A Delsarte–Yudin test of the axes through an eigenspace embedding of the M22 graph as a ground state of 1/r⁴ on ℝP²⁰

N = 77 undirected axes in ℝ²¹ act as classical particles. Two at an angle θ have the distance r = sin θ. The energy E sums 1/r⁴ over all 2926 pairs, and E₀ is its minimum. The candidate is the axes through the vertices of the M22 graph, which is distance-regular with intersection array {16, 15; 1, 4}, projected on the eigenspace −6 of its adjacency matrix and normalized.

Bounds are rounded outwards (lower ones down, upper ones up). Unlike other decimals, differences from a bound (also as percentages) use its printed value.

A vertex has 16, 60 others at graph distances 1, 2. The eigenvalue equation for the inner products t_i at distance i reads 16t₁ = −6, 1 + 15t₂ = −6t₁, so they are −3/8, 1/12. Their squares sum to 11/3 over all vertices, which confirms the dimension 77/(11/3) = 21. For axes these inner products are squared.

With t = cos²θ, a pair has f(t) = 1/(1 − t)². The zonal polynomials of ℝP²⁰ are P₁ = (21t − 1)/20, P₂ = (575t² − 138t + 3)/440, P₃ = (1305t³ − 675t² + 75t − 1)/704, … Decimals are calculated from unrounded values, and then rounded.
t | partners n | f | P₁ | P₂ | P₃
1/144 | 60 | 20736/20449 | −41/960 | 3901/829440 | −0.00072625
9/64 | 16 | 4096/3025 | 25/256 | −375/32768 | −0.00024492
So E/N = ½ Σ n f = 21089792/511225. The candidate's structure factors S_k = 1 + Σ n P_k are S₁ = 0, S₂ = 60775/55296, S₃ = 0.95251, so it's a 1-design. Any configuration's S_k are sums of squares, and for h = Σ c_k P_k,
2E/N = 77c₀ − h(1) + Σ n (f − h) + Σ_(k≥1) c_k S_k.
A bound needs h ≤ f and c₁, c₂, … ≥ 0.

Interpolating f at its own 1/144, 1/144, 9/64, 9/64 gives Newton coefficients 20736/20449, 2.042252, 3.749492, 5.960781, and h = 1.120304 + 2.931737 P₁ + 4.523683 P₂ + 3.215624 P₃. It proves E₀/N ≥ 37.236, and misses the candidate by (c₂S₂ + c₃S₃)/2 ≈ 4.02.

With S₁ = 0 the 76 partners have the mean t = 2/57, so Jensen's inequality suggests a tangent there. At t = 2/57, f = 3249/3025 and f′ = 370386/166375, so the tangent is h = 256671/232925 + (493848/232925) P₁. The slack f − h = (3249/166375)(t − 2/57)²(169 − 114t)/(1 − t)² is nonnegative on [0, 1). Hence E₀/N ≥ (77c₀ − h(1))/2 = (77 × 256671/232925 − 9747/3025)/2, and
40.813 ≤ E₀/N ≤ 41.254.

These bounds differ by 0.441, which is 32% of the 1.36 saved over random positions. Of the slack, 18.0% comes from t = 1/144 and 82.0% from t = 9/64. The candidate is not a ground state: numerical descent reaches a verified E/N ≤ 40.841, which is below the candidate's E/N by 0.412, or 93% of the gap. So 40.813 ≤ E₀/N ≤ 40.841.